Carrying a lower bound's operators from one geometry to the next: 8 electrons in 7 orbitals of fluoroacetylene with its C1–H bond stretched to 1.45 Å

Fluoroacetylene (C₂HF, SMILES C#CF, with its heavy atoms numbered from the left), with its C1–H bond stretched from 1.05 to 1.45 Å. It lies along z. Bond lengths in Å: C1–C2 1.19. We keep 8 electrons in 7 atom-centred combinations of RHF/6-31G* orbitals, and freeze the other 14. They are 1 = sp(C1→H), 2 = s(H), 3 = px(F), 4 = px(C1), 5 = px(C2), 6 = py(C1), 7 = py(C2).

Let a_p and b_p remove an up and a down electron from orbital p, and E_pq = a_p†a_q + b_p†b_q. Then H = Σ h_pq E_pq + ½ Σ (pq|rs) (E_pq E_rs − δ_qr E_ps) is defined by these rounded integrals, with h_pq = h_qp and (pq|rs) = (qp|rs) = (rs|pq). Any others are set to zero. That can drop small repulsion integrals, apart from their mean field, which we add to h. With that and the rounding, this H is only a model of the active space. Energies are in millihartree.
h11 = −3100, h22 = −2139, h33 = −3017, h44 = −2935, h55 = −2905, h66 = −2946, h77 = −2880, h12 = −205, h34 = 7, h35 = −105, h45 = −144, h67 = −146
(11|11) = 760, (11|22) = 421, (11|33) = 184, (11|44) = 595, (11|55) = 311, (11|66) = 590, (11|77) = 311, (22|22) = 754, (22|33) = 133, (22|44) = 320, (22|55) = 192, (22|66) = 318, (22|77) = 191, (33|33) = 930, (33|44) = 207, (33|55) = 366, (33|66) = 217, (33|77) = 368, (44|44) = 628, (44|55) = 365, (44|66) = 559, (44|77) = 354, (55|55) = 655, (55|66) = 354, (55|77) = 583, (66|66) = 619, (66|77) = 364, (77|77) = 649
(12|12) = 10, (14|14) = 76, (15|15) = 5, (16|16) = 75, (17|17) = 5, (24|24) = 2, (26|26) = 2, (35|35) = 4, (37|37) = 2, (45|45) = 7, (46|46) = 32, (57|57) = 34, (67|67) = 7
(11|12) = −10, (11|34) = 7, (11|35) = −7, (11|45) = −19, (11|67) = −17, (22|12) = −6, (22|34) = 2, (22|35) = −3, (22|45) = −7, (22|67) = −6, (33|34) = 10, (33|35) = −9, (33|45) = −11, (33|67) = −20, (44|12) = −15, (44|34) = 5, (44|35) = −8, (44|45) = −6, (44|67) = −4, (55|12) = −5, (55|34) = −3, (55|35) = −4, (55|45) = −7, (55|67) = −5, (66|12) = −15, (66|34) = 5, (66|35) = −8, (66|45) = −6, (66|67) = −4, (77|12) = −5, (77|34) = −2, (77|35) = −4, (77|45) = −6, (77|67) = −5
(13|14) = 2, (14|15) = −12, (16|17) = −12, (45|67) = 5, (46|57) = 5

E₀ is the lowest energy of this finite-basis H for 8 electrons with total spin 0. ⟨H⟩ is linear in the moments γ_pq = ⟨E_pq⟩ and Γ(pq|rs) = ⟨E_pq E_rs⟩ − δ_qr γ_ps, the spin-free one- and two-electron reduced density matrices (RDMs). As H is real, we can take the state to be real, with γ_pq = γ_qp and Γ(pq|rs) = Γ(rs|pq) = Γ(qp|sr). Minimizing ⟨H⟩ over all values of the moments that meet a chosen set of necessary conditions is a semidefinite program, and gives a lower bound (the variational 2-RDM method, or bootstrap).

Our operators are the excitations E_pq, the triplet excitations M_pq = √6 b_p†a_q, the singlet pairs S_pq = b_q a_p + b_p a_q, the triplet pairs T_pq = √6 a_q a_p, the hole pairs S† and T†, and c_p = √2 a_p and c†. The square roots only clear fractions. Averaging a state over all directions of its spin leaves γ and Γ unchanged, so we always do so, for trial states too. Then γ and Γ determine the averages of our operators' products. Normal ordering gives
⟨M_pq†M_rs⟩ = 3δ_pr γ_qs − Γ(qp|rs) − 2Γ(qs|rp)
⟨S_pq†S_rs⟩ = Γ(pr|qs) + Γ(ps|qr)

The N-representability conditions that we impose are:
- Sum rules, two for the number of electrons and one for the total spin: Σ γ_pp = 8, Σ_r Γ(pq|rr) = 7γ_pq and Σ_r Γ(pr|rq) = −2γ_pq.
- Box bounds: 0 ≤ γ_pp ≤ 2, 0 ≤ Γ(pp|qq) ≤ 4, and any other γ is within ±1 and Γ within ±2.
- ⟨A†A⟩ ≥ 0 for each single operator A above.
- The square O†O has ⟨O†O⟩ ≥ 0 for every real combination O of the operators in a chosen basis, so that their moment matrix ⟨A†B⟩ is positive semidefinite. It has a block for each type of operator, and the constant 1 counts as type E. Complete blocks give the P (S, T), Q (S†, T†) and G (E, M) conditions.

This H is small enough to diagonalize, so we do that first. To make a trial state, we take the main kets of the exact lowest state, and optimize and round their amplitudes. This trial state, which we don't normalize, gives an upper bound. In its kets, pq creates the singlet pair a_p†b_q† + a_q†b_p†, and pp creates a_p†b_p†.
ψ = 50|11 33 45 67⟩ + 50|12 33 45 67⟩ + 43|12 33 45 66⟩ + 42|12 33 44 67⟩ + 42|12 33 55 66⟩ + 41|12 33 44 77⟩ + 39|11 33 44 77⟩ + 39|11 33 55 66⟩ + 38|12 33 45 77⟩ + 37|11 33 45 77⟩ + 37|11 33 55 67⟩ + 36|12 33 55 67⟩ + 35|11 33 44 67⟩ + 35|11 33 45 66⟩ + 29|22 33 45 67⟩ + 26|22 33 45 66⟩ + 25|22 33 44 67⟩ + 24|22 33 44 77⟩ + 24|22 33 55 66⟩ + 23|12 33 44 66⟩ + 20|11 33 55 77⟩ + 19|22 33 45 77⟩ + 18|11 33 44 66⟩ + 18|12 33 55 77⟩ + 18|22 33 55 67⟩ + 15|22 33 44 66⟩ − 12|12 34 55 67⟩ − 11|11 34 55 67⟩ − 10|12 34 55 66⟩ + 10|12 35 44 67⟩ + 10|12 35 44 77⟩ + 9|11 35 44 77⟩ − 8|11 34 55 66⟩ − 8|11 34 55 77⟩ + 8|11 35 44 67⟩ − 8|12 34 55 77⟩ + 8|22 33 55 77⟩ − 7|22 34 55 66⟩ − 7|22 34 55 67⟩ + 7|22 35 44 67⟩ + 6|12 35 44 66⟩ + 6|22 35 44 77⟩ + 5|11 35 44 66⟩ + 4|11 33 46 57⟩ + 4|15 26 33 47⟩ + 4|17 24 33 56⟩ − 4|22 34 55 77⟩ + 4|22 35 44 66⟩ + 3|14 25 33 66⟩ + 3|14 25 33 77⟩ + 3|16 27 33 44⟩
Its energy is U ≈ −14376.273, and its correlation energy, counted from the determinant of its most occupied natural orbitals, is 93. The orbitals hold 1.17, 0.83, 1.95, 1.05, 1.01, 1.03 and 0.97 electrons, each rounded separately. By the gap we mean U minus the lower bound, and by a gain or loss a rise or fall of the lower bound. We also solve with complete blocks beforehand, and use that bound and E₀ to judge our progress and decide when to stop.

We start from 42 operators, and add 44 by a quick search that, after each solve, takes the candidate with the highest estimated gain per operator. That gives this basis:
Complete blocks: T, T†
Block E: E11, E12, E16, E17, E21, E22, E26, E27, E37, E44, E46, E55, E57, E61, E66, E67, E71, E75, E76, E77
Block M: M14, M31, M32, M33, M41, M42, M43, M51, M52, M66
Block S: S46, S55, S57, S77
Block S†: S11†, S12†, S22†, S33†, S34†, S35†, S44†, S55†, S66†, S77†
The bound is then −14607.7.

At each step we look for single operators or small groups that would rule out the current minimizer, and shortlist them, mainly by cheap estimates that use ψ. We try each candidate by solving again, and keep the one that raises the bound most per operator. Those that we show or work through are picked afterwards: the winner, and a sample that favours large gains and violations. Choices are made before rounding, and ties or very near ties are broken arbitrarily. Gains, losses and computed bounds follow from the rounded gaps, so a very small gain or loss shows as zero. Moments, matrix entries, weights and other diagnostics are each rounded from unrounded values, so they can disagree in the last digits, or show as zero when small. Numbers are computed in floating point unless they are called proved. Proved bounds are rounded outwards, and the windows between them come from the printed numbers, as do percentages. By the minimizer we mean the optimal moments, taken near their analytic centre if they aren't unique.

In tables, O combines the new operators, and perhaps some already in the basis, so that its square has a negative average at the minimizer.

Steps 1 to 14, showing only what we keep:
step | gap | add | O | ⟨O†O⟩ | in ψ | gain
1 | 231.4 | 1 | E67 + 0.9 E76 − 1.7 | −0.22 | 0.31 | 25.9
2 | 205.5 | E34, E45, E54 | E55 − 0.7 E54 − 0.6 E34 − 0.5 E45 | −5.5 | 0.46 | 54.4
3 | 151.1 | S47 | S46 − 0.9 S47 | −0.79 | 0.040 | 22.0
4 | 129.1 | M44, M45, M54, M67 | M44 − 0.9 M45 + 0.9 M54 − 0.6 M67 | −4.3 | 0.64 | 34.1
5 | 95.0 | M76 | M66 + 0.9 M76 − 0.8 M67 | −0.92 | 0.21 | 14.3
6 | 80.7 | M11 | M45 − 0.9 M44 + 0.4 M11 − 0.2 M43 | −0.26 | 0.36 | 13.5
7 | 67.2 | M21 | M21 + 0.8 M11 + 0.4 M54 | −0.59 | 0.20 | 13.0
8 | 54.2 | M12 | M12 − 0.7 M11 + 0.5 M44 − 0.5 M45 | −0.43 | 0.11 | 5.6
9 | 48.6 | E62 | E16 − 0.9 E62 + 0.8 E61 − 0.7 E17 | −0.49 | 0.10 | 5.1
10 | 43.5 | M15 | M15 − M51 + 0.9 M52 − 0.8 M14 | −1.1 | 0.45 | 2.0
11 | 41.5 | E53 | E11 + E22 − E44 − E55 + 0.3 E53 | −0.10 | 0.009 | 2.3
12 | 39.2 | M24 | M51 + 0.9 M14 + 0.9 M24 + 0.8 M41 | −0.79 | 0.34 | 1.4
13 | 37.8 | S44, S45, S66, S67 | S66 + 0.7 S44 − 0.7 S45 + 0.7 S55 − 0.3 S67 | −1.1 | 0.53 | 7.8
14 | 30.0 | S67† | S66† + 0.7 S44† + 0.7 S67† | −0.50 | 0.36 | 4.3

With 22 operators added, the gap is 25.73. We stop here, and accept this gap against the 11.34 that complete blocks would leave. We try removing each operator in turn, and drop 27 that add little. We keep these, with a gap of 27.79:
Block E: 1, E11, E12, E16, E17, E21, E22, E27, E34, E37, E44, E45, E46, E53, E54, E55, E57, E61, E62, E66, E67, E71, E75, E76, E77
Block M: M11, M12, M14, M15, M21, M24, M31, M32, M33, M41, M42, M43, M44, M45, M51, M54, M66, M67, M76
Block S: S44, S55, S66, S67, S77
Block S†: S11†, S12†, S22†, S33†, S35†, S44†, S55†, S66†, S67†, S77†
Block T: T34, T45, T46, T47, T56, T57
Block T†: all but T12†, T14†, T24†, T35† and T67†

The dual solution is a certificate: it writes ⟨H⟩ as the bound plus nonnegative terms, such as weighted squares. A term's slack is its value in ψ, so the slacks add up to the gap and show where the bound, or ψ, falls short. In a tight certificate, an operator's square can therefore have a large weight only if the operator nearly annihilates ψ. A certificate's split into squares isn't unique, so squares that we quote in different places can come from different splits.

The sum-of-squares certificate for the conditions that we chose, rounded to rational numbers and verified in exact arithmetic, proves E₀ ≥ −14404.06. These are some of its main squares:
weight | operator | slack
350 | E22 + 0.48 E11 + 0.26 E66 − 1.89 + … | 0.4
234 | E44 + 0.58 E66 + 0.44 E11 − 2.23 + … | 1.4
64 | M11 + 0.86 M21 − 0.34 M12 − 0.25 M44 + … | 3.0
34 | M44 − 0.75 M45 + 0.73 M33 + 0.62 M54 + … | 2.7
The sum E11 + E22 counts the electrons in sp(C1→H) and s(H) together, and that number fluctuates much less than its parts: its variance is 0 in ψ, against 0.34 for E22 alone.
The operator M11 + 0.8 M21 puts an electron into the bonding combination of sp(C1→H) and s(H), φ1 + 0.8φ2 (where φ_p is orbital p), which already holds 1.95 electrons. So its square averages to only 0.15 in ψ, against 1.9 for M11 alone.
The operator M44 + M54 puts an electron into the bonding combination of px(C1) and px(C2), φ4 + φ5, which already holds 1.94 electrons. So its square averages to only 0.16 in ψ, against 1.9 for M44 alone.

With the trial state, we have proved −14404.06 ≤ E₀ ≤ −14376.27, a window of 27.79, or 30% of ψ's correlation energy. Our earlier diagonalization gave E₀ ≈ −14379.77, so the lower bound is off by 24.29 and the upper by 3.50.

The next geometry: 8 electrons in 7 orbitals of fluoroacetylene with its C1–H bond stretched to 1.70 Å. We number each geometry's orbitals to match the last as well as we can, by their names, integrals and mean-field density, and carry each operator over by those numbers. H now has these integrals:
h11 = −3020, h22 = −2013, h33 = −3007, h44 = −2893, h55 = −2890, h66 = −2904, h77 = −2865, h12 = −122, h34 = 8, h35 = −105, h45 = −147, h67 = −149
(11|11) = 720, (11|22) = 373, (11|33) = 183, (11|44) = 579, (11|55) = 307, (11|66) = 575, (11|77) = 306, (22|22) = 714, (22|33) = 126, (22|44) = 287, (22|55) = 178, (22|66) = 285, (22|77) = 178, (33|33) = 930, (33|44) = 207, (33|55) = 366, (33|66) = 217, (33|77) = 368, (44|44) = 630, (44|55) = 365, (44|66) = 560, (44|77) = 354, (55|55) = 655, (55|66) = 354, (55|77) = 583, (66|66) = 620, (66|77) = 364, (77|77) = 649
(12|12) = 8, (14|14) = 73, (15|15) = 5, (16|16) = 72, (17|17) = 5, (24|24) = 2, (26|26) = 2, (35|35) = 4, (37|37) = 2, (45|45) = 7, (46|46) = 32, (57|57) = 34, (67|67) = 7
(11|12) = −12, (11|34) = 7, (11|35) = −7, (11|45) = −18, (11|67) = −16, (22|12) = −11, (22|34) = 2, (22|35) = −2, (22|45) = −6, (22|67) = −5, (33|12) = −2, (33|34) = 10, (33|35) = −9, (33|45) = −11, (33|67) = −20, (44|12) = −15, (44|34) = 5, (44|35) = −8, (44|45) = −6, (44|67) = −3, (55|12) = −5, (55|34) = −3, (55|35) = −4, (55|45) = −7, (55|67) = −5, (66|12) = −15, (66|34) = 5, (66|35) = −8, (66|45) = −6, (66|67) = −3, (77|12) = −5, (77|34) = −2, (77|35) = −4, (77|45) = −6, (77|67) = −5
(13|14) = 2, (14|15) = −12, (16|17) = −11, (45|67) = 5, (46|57) = 5

As before, we first diagonalize H, solve with complete blocks, and make a trial state:
ψ = 50|12 33 45 67⟩ + 44|12 33 45 66⟩ + 43|11 33 45 67⟩ + 43|12 33 44 67⟩ + 42|12 33 44 77⟩ + 42|12 33 55 66⟩ + 39|12 33 45 77⟩ + 38|12 33 55 67⟩ + 35|11 33 44 77⟩ + 35|11 33 55 66⟩ + 34|11 33 45 77⟩ + 33|11 33 55 67⟩ + 31|11 33 44 67⟩ + 31|11 33 45 66⟩ + 26|22 33 45 67⟩ + 23|12 33 44 66⟩ + 23|22 33 44 67⟩ + 23|22 33 45 66⟩ + 21|22 33 44 77⟩ + 21|22 33 55 66⟩ + 19|11 33 55 77⟩ + 18|12 33 55 77⟩ + 16|11 33 44 66⟩ + 16|22 33 45 77⟩ + 16|22 33 55 67⟩ + 14|22 33 44 66⟩ − 12|12 34 55 67⟩ − 10|11 34 55 67⟩ − 10|12 34 55 66⟩ + 10|12 35 44 67⟩ + 10|12 35 44 77⟩ + 8|11 35 44 77⟩ − 8|12 34 55 77⟩ − 7|11 34 55 66⟩ − 7|11 34 55 77⟩ + 7|11 35 44 67⟩ + 7|22 33 55 77⟩ + 6|12 35 44 66⟩ − 6|22 34 55 66⟩ − 6|22 34 55 67⟩ + 6|22 35 44 67⟩ + 5|15 26 33 47⟩ + 5|17 24 33 56⟩ + 5|22 35 44 77⟩ + 4|11 35 44 66⟩ + 4|14 25 33 66⟩ + 4|14 25 33 77⟩ + 4|16 27 33 44⟩ + 4|16 27 33 55⟩ − 4|22 34 55 77⟩ + 4|22 35 44 66⟩
Its energy is U ≈ −14087.203, and its correlation energy, counted from the determinant of its most occupied natural orbitals, is 106. The orbitals hold 1.14, 0.86, 1.95, 1.05, 1.00, 1.02 and 0.98 electrons.

With the same 81 operators, the bound is −14122.4 and the gap is 35.2. This is what removing some of them would lose, for the last H and for this one:
operator | loss before | loss now
M24 | 5.7 | 5.9
M31 | 10.2 | 10.0
M32 | 0.69 | 0.4
M41 | 8.9 | 5.6
T45 | 1.42 | 6.2
T57 | 6.6 | 6.3
T36† | 2.4 | 2.0

Step 1. The gap is 35.2. We try 31 candidates, and show 6.
Terms with most slack, taking at most one from each block: the square of S11† + 0.34 S12† + 0.24 S44† + 0.23 S66† + … with weight 80 has 8; the square of M44 − 0.76 M45 − 0.67 M11 + 0.51 M54 + … with weight 31 has 4.2.
The off-diagonal moments that lower the minimizer's energy most, relative to ψ, are Γ(14|41) = −0.82 (−0.65 in ψ; coefficient 73 in ⟨H⟩, counting every term with this moment), γ35 = 0.27 (0.23 in ψ; coefficient −210 in ⟨H⟩), Γ(16|61) = −0.73 (−0.63 in ψ; coefficient 72 in ⟨H⟩) and Γ(14|14) = −0.09 (0.00 in ψ; coefficient 73 in ⟨H⟩).
add | O | ⟨O†O⟩ | in ψ | gain
M22 | M12 + 0.9 M44 + 0.8 M22 + 0.8 M54 | −0.56 | 0.28 | 3.1
M34 | M34 − 0.9 M21 − 0.6 M11 | −0.38 | 0.10 | 1.5
M52 | M31 − M42 − 0.8 M52 | −1.0 | 0.19 | 1.8
M53 | M21 + 0.8 M11 − 0.7 M53 − 0.6 M43 | −0.65 | 0.22 | 1.3
M55 | M12 − 0.9 M45 − 0.9 M55 + 0.7 M21 | −0.41 | 0.20 | 2.7
S11 | S67 − 0.8 S66 − 0.5 S77 − 0.3 S11 − 0.3 S44 | −0.11 | 0.17 | 1.0
We keep M22, which flips the spin in s(H). The sum M11 + M22 is √6 times the spin-lowering operator of sp(C1→H) and s(H) together, whose spins largely cancel: its square averages to 0.046 in ψ, against 2.1 for M22 alone. The new certificate has M22 in the square of M44 + 0.81 M54 + 0.71 M22 + 0.54 M11 − 0.5 M45 + …, with weight 14, and its cross terms with M22 supply −6.3 of the coefficient −12 of Γ(22|45) in ⟨H⟩.

Step 2. The gap is 32.1. We try 30 candidates, and show 8.
add | O | ⟨O†O⟩ | in ψ | gain
E43 | E34 + 0.9 E44 − 0.6 E45 − 0.4 E77 + 0.3 E54 + 0.26 E43 | −0.032 | 0.050 | 1.8
E72 | E72 + 0.7 E62 | −0.12 | 0.053 | 0.9
M35 | M12 − M35 + 0.4 M22 | −1.0 | 0.17 | 1.3
M52 | M31 − 0.9 M42 − 0.8 M52 | −0.84 | 0.21 | 1.1
M55 | M21 − M45 − 0.7 M22 − 0.7 M55 | −0.23 | 0.13 | 2.0
M77 | M77 + 0.9 M66 + 0.7 M21 + 0.6 M11 | −0.15 | 0.046 | 2.0
S11 | S67 − 0.8 S77 − 0.5 S66 − 0.4 S11 − 0.3 S55 | −0.15 | 0.22 | 1.5
S22 | S67 − 0.8 S77 − 0.6 S66 − 0.5 S22 − 0.4 S55 | −0.065 | 0.22 | 0.1
We keep M55, which flips the spin in px(C2). The operator M55 + M45 puts an electron into the bonding combination of px(C2) and px(C1), φ5 + φ4, which already holds 1.94 electrons. So its square averages to only 0.21 in ψ, against 1.8 for M55 alone. The new certificate has M55 in the square of M55 − 0.79 M54 + 0.76 M45 + 0.73 M33 + …, with weight 15, and its cross terms with M55 supply −70 of the coefficient −294 of γ45 in ⟨H⟩.

Step 3. The gap is 30.1. We try 29 candidates, and show 8.
add | O | ⟨O†O⟩ | in ψ | gain
E26 | E16 − 0.5 E17 + 0.3 E26 − 0.2 E71 | −0.041 | 0.044 | 0.7
E35 | E35 + 0.4 E12 − 0.3 E11 − 0.3 E45 | −0.091 | 0.051 | 1.0
E72 | E72 + 0.9 E62 + 0.8 E16 − 0.7 E17 | −0.078 | 0.067 | 0.1
M35 | M35 − 0.6 M12 + 0.4 M54 | −0.54 | 0.21 | 1.1
S11 | S67 − 0.8 S77 − 0.5 S66 − 0.3 S11 − 0.3 S55 | −0.11 | 0.16 | 1.3
S12 | S67 − 0.7 S77 − 0.6 S66 − 0.2 S55 − 0.1 S12 | −0.010 | 0.047 | 0.1
S35 | S77 + 0.7 S55 − 0.7 S67 − 0.5 S44 − 0.4 S35 | −0.053 | 0.13 | 0.1
S14†, S15†, S23† | S23† + 0.8 S14† + 0.6 S15† | −0.33 | 0.046 | 0.6
We keep S11, which takes a singlet pair from sp(C1→H). The new certificate has S11 in the square of S67 − 0.66 S77 − 0.65 S66 − 0.19 S11 + …, with weight 22, and its cross terms with S11 supply −17 of the coefficient −22 of Γ(16|17) in ⟨H⟩.

Step 4. The gap is 28.81. We try 30 candidates, and show 8.
Slack in each block or other part of the certificate, leaving out any that rounds to zero: single operators 0.1, E 7.2, M 11.3, S 1.4, S† 6.7, T 0.9, T† 1.2.
(a) The minimizer has Γ(35|44) = 0.37 (0.32 in ψ; coefficient −16 in ⟨H⟩) and γ44 = 1.032 (1.049 in ψ). For A = M34 and B = M54,
⟨A†A⟩ = 3γ44 − 2Γ(33|44) − Γ(34|43) = 0.084
⟨A†B⟩ = −Γ(34|45) − 2Γ(35|44) = −0.366, ⟨B†B⟩ = 3γ44 − 2Γ(44|55) − Γ(45|54) = 1.22
So O = A + 0.3B has ⟨O†O⟩ = −0.026, against 0.011 in ψ.
Adding M34 gains 0.95.
(b) The minimizer has Γ(13|52) = −0.26 (−0.10 in ψ; coefficient 0 in ⟨H⟩) and Γ(12|53) = 0.06 (0.20 in ψ; coefficient 0 in ⟨H⟩). For A = M35, B = M12 and C = M54,
⟨A†A⟩ = 3γ55 − 2Γ(33|55) − Γ(35|53) = 0.11
⟨A†B⟩ = −Γ(12|53) − 2Γ(13|52) = 0.46, ⟨B†B⟩ = 3γ22 − 2Γ(11|22) − Γ(12|21) = 0.52
⟨A†C⟩ = −3Γ(35|45) = −0.43, ⟨B†C⟩ = −Γ(12|45) − 2Γ(15|42) = 0.21, ⟨C†C⟩ = 3γ44 − 2Γ(44|55) − Γ(45|54) = 1.22
So O = A − 0.6B + 0.4C has ⟨O†O⟩ = −0.50, against 0.21 in ψ.
Adding M35 gains 1.02.
(c) The minimizer has Γ(24|24) = −0.087 (0.00 in ψ; coefficient 2 in ⟨H⟩), Γ(14|24) = 0.06 (0.00 in ψ; coefficient 0 in ⟨H⟩), Γ(11|22) = 0.73, Γ(12|21) = 0.64, Γ(12|22) = 0.333, Γ(22|22) = 0.161 and Γ(44|44) = 0.42. For O = S22 − 0.5 S12 + 0.3 S44,
⟨O†O⟩ = 2Γ(22|22) + 0.25[Γ(11|22) + Γ(12|21)] + 0.18Γ(44|44) − 2Γ(12|22) + 1.2Γ(24|24) − 0.6Γ(14|24) = 0.322 + 0.343 + 0.076 − 0.666 − 0.104 − 0.036 = −0.065, against 0.080 in ψ.
Adding S12 and S22 gains 1.20, and separately they gain 0.21 and 0.03.
Gains from other candidates: E26 → 0.59; E35 → 0.96; M52 → 0.59; S14†, S15† and S23† → 0.55; S15†, S23† and S25† → 0.44.
We keep M35, which moves an electron from px(C2) to px(F) and flips its spin. To see why M35 and M55 go together, note that M35|12 34 55 67⟩ = M55|12 33 45 67⟩. These kets have amplitudes −12 and 50 in ψ, so they cancel in M35 + 0.24 M55. Its square averages to 0.0053 in ψ, against 0.092 for M35 alone. The new certificate has M35 in the square of M35 + 0.25 M55 + 0.18 M33 + 0.09 M44 + …, with weight 51, and its cross terms with M35 supply −8.9 of the coefficient −16 of Γ(35|44) in ⟨H⟩.

With 4 operators added, the gap is 27.79. We stop here, and accept this gap against the 12.53 that complete blocks would leave. We try removing each operator in turn, and drop E37, M32, T16†, T17†, T26†, T27† and T37†, which add little. The gap is then 28.35.

The sum-of-squares certificate for the conditions that we chose, rounded to rational numbers and verified in exact arithmetic, proves E₀ ≥ −14115.56. These are some of its main squares:
weight | operator | slack
387 | E44 + 0.8 E11 + 0.73 E66 − 3.55 + … | 2.0
282 | E22 + 0.32 E11 + 0.27 E12 − 0.92 + … | 0.5
97 | E66 − 0.55 E55 − 0.4 E67 − 0.72 + … | 1.0
36 | M11 + 0.85 M21 + 0.26 M67 − 0.26 M44 + … | 2.1
The sum E11 + E22 counts the electrons in sp(C1→H) and s(H) together, and that number fluctuates much less than its parts: its variance is 0 in ψ, against 0.29 for E11 alone.

With the trial state, we have proved −14115.56 ≤ E₀ ≤ −14087.20, a window of 28.36, or 27% of ψ's correlation energy. Our earlier diagonalization gave E₀ ≈ −14090.76, so the lower bound is off by 24.80 and the upper by 3.56.

The next geometry: 8 electrons in 7 orbitals of fluoroacetylene with its C1–H bond stretched to 2.05 Å. H now has these integrals:
h11 = −2931, h22 = −1855, h33 = −2999, h44 = −2850, h55 = −2873, h66 = −2862, h77 = −2850, h12 = −55, h34 = 10, h35 = −106, h45 = −150, h67 = −152
(11|11) = 683, (11|22) = 319, (11|33) = 181, (11|44) = 563, (11|55) = 302, (11|66) = 559, (11|77) = 302, (22|22) = 675, (22|33) = 118, (22|44) = 250, (22|55) = 163, (22|66) = 248, (22|77) = 162, (33|33) = 930, (33|44) = 207, (33|55) = 366, (33|66) = 218, (33|77) = 368, (44|44) = 631, (44|55) = 366, (44|66) = 561, (44|77) = 354, (55|55) = 655, (55|66) = 354, (55|77) = 583, (66|66) = 622, (66|77) = 365, (77|77) = 649
(12|12) = 7, (14|14) = 71, (15|15) = 6, (16|16) = 70, (17|17) = 6, (35|35) = 4, (45|45) = 7, (46|46) = 33, (57|57) = 34, (67|67) = 7
(11|12) = −12, (11|34) = 6, (11|35) = −6, (11|45) = −17, (11|67) = −15, (22|12) = −15, (22|35) = −2, (22|45) = −4, (22|67) = −3, (33|12) = −2, (33|34) = 10, (33|35) = −9, (33|45) = −11, (33|67) = −20, (44|12) = −15, (44|34) = 5, (44|35) = −8, (44|45) = −5, (44|67) = −3, (55|12) = −6, (55|34) = −3, (55|35) = −4, (55|45) = −7, (55|67) = −5, (66|12) = −15, (66|34) = 5, (66|35) = −8, (66|45) = −6, (66|67) = −3, (77|12) = −6, (77|34) = −2, (77|35) = −4, (77|45) = −6, (77|67) = −4
(13|14) = 2, (14|15) = −11, (16|17) = −11, (45|67) = 5, (46|57) = 5

As before, we first diagonalize H, solve with complete blocks, and make a trial state:
ψ = 20|12 33 45 67⟩ + 18|12 33 45 66⟩ + 17|12 33 44 67⟩ + 17|12 33 44 77⟩ + 17|12 33 55 66⟩ + 16|12 33 45 77⟩ + 16|12 33 55 67⟩ + 14|11 33 45 67⟩ + 12|11 33 55 66⟩ + 11|11 33 44 77⟩ + 11|11 33 45 77⟩ + 11|11 33 55 67⟩ + 10|11 33 44 67⟩ + 10|11 33 45 66⟩ + 9|12 33 44 66⟩ + 8|22 33 45 67⟩ + 7|12 33 55 77⟩ + 7|22 33 44 67⟩ + 7|22 33 45 66⟩ + 6|11 33 55 77⟩ + 6|22 33 44 77⟩ + 6|22 33 55 66⟩ + 5|11 33 44 66⟩ − 5|12 34 55 67⟩ + 5|22 33 45 77⟩ + 5|22 33 55 67⟩ − 4|12 34 55 66⟩ + 4|12 35 44 67⟩ + 4|12 35 44 77⟩ + 4|22 33 44 66⟩ − 3|11 34 55 67⟩ + 3|11 35 44 77⟩ − 3|12 34 55 77⟩ − 2|11 34 55 66⟩ − 2|11 34 55 77⟩ + 2|11 35 44 67⟩ + 2|12 35 44 66⟩ + 2|14 25 33 66⟩ + 2|14 25 33 77⟩ + 2|15 26 33 47⟩ + 2|16 27 33 44⟩ + 2|16 27 33 55⟩ + 2|17 24 33 56⟩ + 2|22 33 55 77⟩ − 2|22 34 55 66⟩ − 2|22 34 55 67⟩ + 2|22 35 44 67⟩ + |11 35 44 66⟩ + |22 35 44 77⟩
Its energy is U ≈ −13803.062, and its correlation energy, counted from the determinant of its most occupied natural orbitals, is 126. The orbitals hold 1.11, 0.89, 1.95, 1.04, 1.02, 1.03 and 0.97 electrons, each rounded separately.

With the same 78 operators, the bound is −13842.1 and the gap is 39.0. This is what removing some of them would lose, for the last H and for this one:
operator | loss before | loss now
1 | 28.6 | 40.5
E53 | 4.2 | 5.4
E76 | 25.0 | 28.6
M21 | 10.8 | 9.9
M44 | 17.2 | 22.0
T45 | 1.6 | 4.0
T46 | 1.27 | 0.7

Step 1. The gap is 39.0. We try 30 candidates.
Slack by part: single operators 0.1, E 9.8, M 16.2, S 3.1, S† 7.4, T 1.5, T† 0.9.
Terms with most slack: the square of M45 − 0.94 M44 − 0.85 M54 + 0.63 M11 + … with weight 16 has 7; the square of S11† + 0.4 S44† + 0.36 S35† + 0.27 S12† + … with weight 41 has 7.
Off the diagonal, the energy is lowered most by Γ(14|41) = −0.83 (−0.64 in ψ; coefficient 71 in ⟨H⟩), γ35 = 0.27 (0.22 in ψ; coefficient −212 in ⟨H⟩), Γ(16|61) = −0.77 (−0.63 in ψ; coefficient 70 in ⟨H⟩) and Γ(14|14) = −0.13 (0.00 in ψ; coefficient 71 in ⟨H⟩).
As a check, we then solve for each operator not yet in block E, with these gains: E13 → 0.0; E14 → 0.0; E15 → 0.0; E23 → 0.0; E24 → 0.0; E25 → 0.0; E26 → 0.5; E31 → 0.0; E32 → 0.0; E33 → 0.0; E35 → 1.2; E36 → 0.0; E37 → 0.3; E41 → 0.0; E42 → 0.0; E43 → 1.8; E47 → 0.0; E51 → 0.0; E52 → 0.0; E56 → 0.4; E63 → 0.0; E64 → 0.3; E65 → 0.0; E72 → 0.3; E73 → 0.0; E74 → 0.0.
The best of these is also the best of our candidates. We keep E43, which moves an electron from px(F) to px(C1).

With 1 operator added, the gap is 37.2. We stop here, and accept this gap against the 16.45 that complete blocks would leave. We try removing each operator in turn, and drop 9 that add little. We keep these, with a gap of 39.1:
Block E: 1, E11, E12, E16, E17, E21, E22, E27, E34, E43, E44, E45, E46, E53, E54, E55, E57, E61, E62, E66, E67, E71, E75, E76, E77
Block M: M11, M12, M14, M15, M21, M22, M24, M31, M33, M35, M41, M42, M43, M44, M45, M51, M54, M55, M66, M67, M76
Block S: S11, S44, S55, S66, S67, S77
Block S†: S11†, S12†, S33†, S35†, S44†, S55†, S66†, S67†, S77†
Block T: T34, T45
Block T†: T34†, T36†, T45†, T46†, T47†, T56†, T57†

The sum-of-squares certificate for the conditions that we chose, rounded to rational numbers and verified in exact arithmetic, proves E₀ ≥ −13842.2. These are some of its main squares:
weight | operator | slack
422 | E22 + 0.52 E11 + 0.44 E44 − 2.41 + … | 1.8
299 | E44 + 0.77 E66 + 0.65 E11 − 3.03 + … | 1.9
37 | M44 + 0.68 M22 + 0.42 M33 + 0.39 M55 + … | 3.6
28 | M33 + 0.9 M55 + 0.67 M45 + 0.64 M11 + … | 3.3

With the trial state, we have proved −13842.2 ≤ E₀ ≤ −13803.0, a window of 39.2, or 31% of ψ's correlation energy. Our earlier diagonalization gave E₀ ≈ −13808.6, so the lower bound is off by 33.6 and the upper by 5.6.

Here is a summary, with the gap that each H has if we give it the final basis, or complete blocks:
C1–H in Å | gap at first | added | dropped | kept | gap then | with the final basis | with complete blocks
1.45 | 231.4 | 22 | 27 | 81 | 27.79 | 30.2 | 11.34
1.7 | 35.2 | 4 | 7 | 78 | 28.35 | 33.0 | 12.53
2.05 | 39.0 | 1 | 9 | 70 | 39.1 | 39.1 | 16.45